Frustration among ten commuting Pauli strings on five qubits

Each site has a spin ½ with Pauli matrices X, Y, Z, and a string is a product of these. Using the relations among its commuting terms, find the lowest eigenvalue E₀ of
  (a) H = −2X₁Z₂Z₅ − 2Y₁Y₃X₅ − 3Z₁Z₄Y₅ − 3Z₂Y₃Z₄ − Y₂X₃Y₅ − 2X₂Y₄X₅ + 2Z₃X₄Z₅ − 2X₁Y₃Z₄Z₅ + 3Z₂X₃Y₄Z₅ − X₂Z₃Z₄Y₅
  (b) H = −4X₁Z₂X₃ + 5Z₁Y₃Y₄ − 3Y₁Z₃Y₅ − 5X₁X₄X₅ + 5Y₂Y₃X₅ + 5Z₂Y₄Y₅ + 5X₃Z₄Z₅ − 2X₁X₂Z₃X₅ − 2Z₁Z₃X₄Z₅ − 2Z₂X₃X₄X₅
  (c) H = −X₁Z₂Z₅ − X₁Y₃Y₄ + Y₁Z₃Y₅ − Z₁X₄X₅ + Z₂Z₃X₄ − X₂Y₃X₅ − Y₂Y₄Y₅ + X₃Z₄Z₅ + Z₁X₂Y₃X₄ − Z₁Y₂Z₄Z₅
  (d) H = −3Z₁Z₂Z₃ − Y₁Y₂X₄ − 3Y₁X₃Y₅ + 3Z₁Z₄X₅ − X₂X₃Z₄ − 3Y₁Z₂X₃Y₄ + 2Z₁X₂X₃X₅ + 3X₁Y₂Y₄X₅ − X₁X₃Z₄Z₅ + 3Z₂Z₃Z₄X₅

(a) Give each string the sign that H favours: g₁ = X₁Z₂Z₅, g₂ = Y₁Y₃X₅, g₃ = Z₁Z₄Y₅, g₄ = Z₂Y₃Z₄, g₅ = Y₂X₃Y₅, g₆ = X₂Y₄X₅, g₇ = −Z₃X₄Z₅, g₈ = X₁Y₃Z₄Z₅, g₉ = −Z₂X₃Y₄Z₅, g₁₀ = X₂Z₃Z₄Y₅. With the projectors uₖ = (1 − gₖ)/2,
  H = −21 + 4u₁ + 4u₂ + 6u₃ + 6u₄ + 2u₅ + 4u₆ + 4u₇ + 4u₈ + 6u₉ + 2u₁₀.

Where a product is −1, at least one factor is −1. Among the frustrated products are
  g₂g₃g₈ = (−X₁Y₃Z₄Z₅)(X₁Y₃Z₄Z₅) = −1, so u₂ + u₃ + u₈ ≥ 1
  g₄g₅g₁₀ = (−X₂Z₃Z₄Y₅)(X₂Z₃Z₄Y₅) = −1, so u₄ + u₅ + u₁₀ ≥ 1
  g₄g₇g₉ = (Z₂X₃Y₄Z₅)(−Z₂X₃Y₄Z₅) = −1, so u₄ + u₇ + u₉ ≥ 1
With weights 4, 2 and 4 they add up to 4u₂ + 4u₃ + 6u₄ + 2u₅ + 4u₇ + 4u₈ + 4u₉ + 2u₁₀ ≥ 10. No coefficient exceeds H's, so E₀ ≥ −21 + 10 = −11.

The strings g₁, g₂, g₃, g₅ and g₆ are independent, so some state has g₁ = g₂ = g₃ = g₅ = g₆ = 1. In it
  g₄ = −g₁g₂g₃ = −1
  g₇ = g₁g₂g₃g₅g₆ = 1
  g₈ = −g₂g₃ = −1
  g₉ = g₅g₆ = 1
  g₁₀ = g₁g₂g₃g₅ = 1
It pays for g₄ and g₈, and has energy −21 + 6 + 4 = −11. The bounds meet, so E₀ = −11.

(b) Let g₁ = X₁Z₂X₃, g₂ = −Z₁Y₃Y₄, g₃ = Y₁Z₃Y₅, g₄ = X₁X₄X₅, g₅ = −Y₂Y₃X₅, g₆ = −Z₂Y₄Y₅, g₇ = −X₃Z₄Z₅, g₈ = X₁X₂Z₃X₅, g₉ = Z₁Z₃X₄Z₅, g₁₀ = Z₂X₃X₄X₅. Then
  H = −38 + 8u₁ + 10u₂ + 6u₃ + 10u₄ + 10u₅ + 10u₆ + 10u₇ + 4u₈ + 4u₉ + 4u₁₀.

Among the frustrated products are
  g₁g₅g₈ = (−X₁X₂Z₃X₅)(X₁X₂Z₃X₅) = −1, so u₁ + u₅ + u₈ ≥ 1
  g₃g₄g₉ = (−Z₁Z₃X₄Z₅)(Z₁Z₃X₄Z₅) = −1, so u₃ + u₄ + u₉ ≥ 1
  g₆g₇g₁₀ = (−Z₂X₃X₄X₅)(Z₂X₃X₄X₅) = −1, so u₆ + u₇ + u₁₀ ≥ 1
  g₁g₄g₆g₇ = (Z₂X₃X₄X₅)(−Z₂Y₄Y₅)(−X₃Z₄Z₅) = (X₃Z₄Z₅)(−X₃Z₄Z₅) = −1, so u₁ + u₄ + u₆ + u₇ ≥ 1
  g₂g₃g₄g₇ = (−X₁X₃Y₄Y₅)(X₁X₄X₅)(−X₃Z₄Z₅) = (X₃Z₄Z₅)(−X₃Z₄Z₅) = −1, so u₂ + u₃ + u₄ + u₇ ≥ 1
With weights 4, 4, 4, 4 and 2 they add up to 8u₁ + 2u₂ + 6u₃ + 10u₄ + 4u₅ + 8u₆ + 10u₇ + 4u₈ + 4u₉ + 4u₁₀ ≥ 18, so E₀ ≥ −38 + 18 = −20.

The strings g₁, g₂, g₃, g₄ and g₅ are independent, so some state has g₁ = g₂ = g₃ = g₄ = g₅ = 1. In it
  g₆ = g₁g₂g₃ = 1
  g₇ = −g₂g₃g₄ = −1
  g₈ = −g₁g₅ = −1
  g₉ = −g₃g₄ = −1
  g₁₀ = g₁g₄ = 1
It pays for g₇, g₈ and g₉, and has energy −38 + 10 + 4 + 4 = −20. The bounds meet, so E₀ = −20.

(c) Let g₁ = X₁Z₂Z₅, g₂ = X₁Y₃Y₄, g₃ = −Y₁Z₃Y₅, g₄ = Z₁X₄X₅, g₅ = −Z₂Z₃X₄, g₆ = X₂Y₃X₅, g₇ = Y₂Y₄Y₅, g₈ = −X₃Z₄Z₅, g₉ = −Z₁X₂Y₃X₄, g₁₀ = Z₁Y₂Z₄Z₅. Then
  H = −10 + 2u₁ + 2u₂ + 2u₃ + 2u₄ + 2u₅ + 2u₆ + 2u₇ + 2u₈ + 2u₉ + 2u₁₀.

Among the frustrated products are
  g₄g₆g₉ = (Z₁X₂Y₃X₄)(−Z₁X₂Y₃X₄) = −1, so u₄ + u₆ + u₉ ≥ 1
  g₄g₇g₁₀ = (−Z₁Y₂Z₄Z₅)(Z₁Y₂Z₄Z₅) = −1, so u₄ + u₇ + u₁₀ ≥ 1
  g₅g₆g₇g₈ = (−Y₂X₃X₄X₅)(Y₂Y₄Y₅)(−X₃Z₄Z₅) = (X₃Z₄Z₅)(−X₃Z₄Z₅) = −1, so u₅ + u₆ + u₇ + u₈ ≥ 1
  g₅g₈g₉g₁₀ = (Z₂Y₃Y₄Z₅)(−Z₁X₂Y₃X₄)(Z₁Y₂Z₄Z₅) = (−Z₁Y₂Z₄Z₅)(Z₁Y₂Z₄Z₅) = −1, so u₅ + u₈ + u₉ + u₁₀ ≥ 1
With weights 1, 1, 1 and 1 they add up to 2u₄ + 2u₅ + 2u₆ + 2u₇ + 2u₈ + 2u₉ + 2u₁₀ ≥ 4, so E₀ ≥ −10 + 4 = −6.

The strings g₁, g₂, g₃, g₄ and g₆ are independent, so some state has g₁ = g₂ = g₃ = g₄ = g₆ = 1. In it
  g₅ = g₁g₃g₄ = 1
  g₇ = −g₁g₂g₆ = −1
  g₈ = g₂g₃g₄ = 1
  g₉ = −g₄g₆ = −1
  g₁₀ = g₁g₂g₄g₆ = 1
It pays for g₇ and g₉, and has energy −10 + 2 + 2 = −6. The bounds meet, so E₀ = −6.

(d) Let g₁ = Z₁Z₂Z₃, g₂ = Y₁Y₂X₄, g₃ = Y₁X₃Y₅, g₄ = −Z₁Z₄X₅, g₅ = X₂X₃Z₄, g₆ = Y₁Z₂X₃Y₄, g₇ = −Z₁X₂X₃X₅, g₈ = −X₁Y₂Y₄X₅, g₉ = X₁X₃Z₄Z₅, g₁₀ = −Z₂Z₃Z₄X₅. Then
  H = −23 + 6u₁ + 2u₂ + 6u₃ + 6u₄ + 2u₅ + 6u₆ + 4u₇ + 6u₈ + 2u₉ + 6u₁₀.

Among the frustrated products are
  g₂g₅g₆ = (−Y₁Z₂X₃Y₄)(Y₁Z₂X₃Y₄) = −1, so u₂ + u₅ + u₆ ≥ 1
  g₃g₄g₉ = (−X₁X₃Z₄Z₅)(X₁X₃Z₄Z₅) = −1, so u₃ + u₄ + u₉ ≥ 1
  g₆g₇g₈ = (X₁Y₂Y₄X₅)(−X₁Y₂Y₄X₅) = −1, so u₆ + u₇ + u₈ ≥ 1
With weights 2, 2 and 4 they add up to 2u₂ + 2u₃ + 2u₄ + 2u₅ + 6u₆ + 4u₇ + 4u₈ + 2u₉ ≥ 8, so E₀ ≥ −23 + 8 = −15.

The strings g₁, g₂, g₃, g₄ and g₅ are independent, so some state has g₁ = g₂ = g₃ = g₄ = g₅ = 1. In it
  g₆ = −g₂g₅ = −1
  g₇ = g₄g₅ = 1
  g₈ = g₂g₄ = 1
  g₉ = −g₃g₄ = −1
  g₁₀ = g₁g₄ = 1
It pays for g₆ and g₉, and has energy −23 + 6 + 2 = −15. The bounds meet, so E₀ = −15.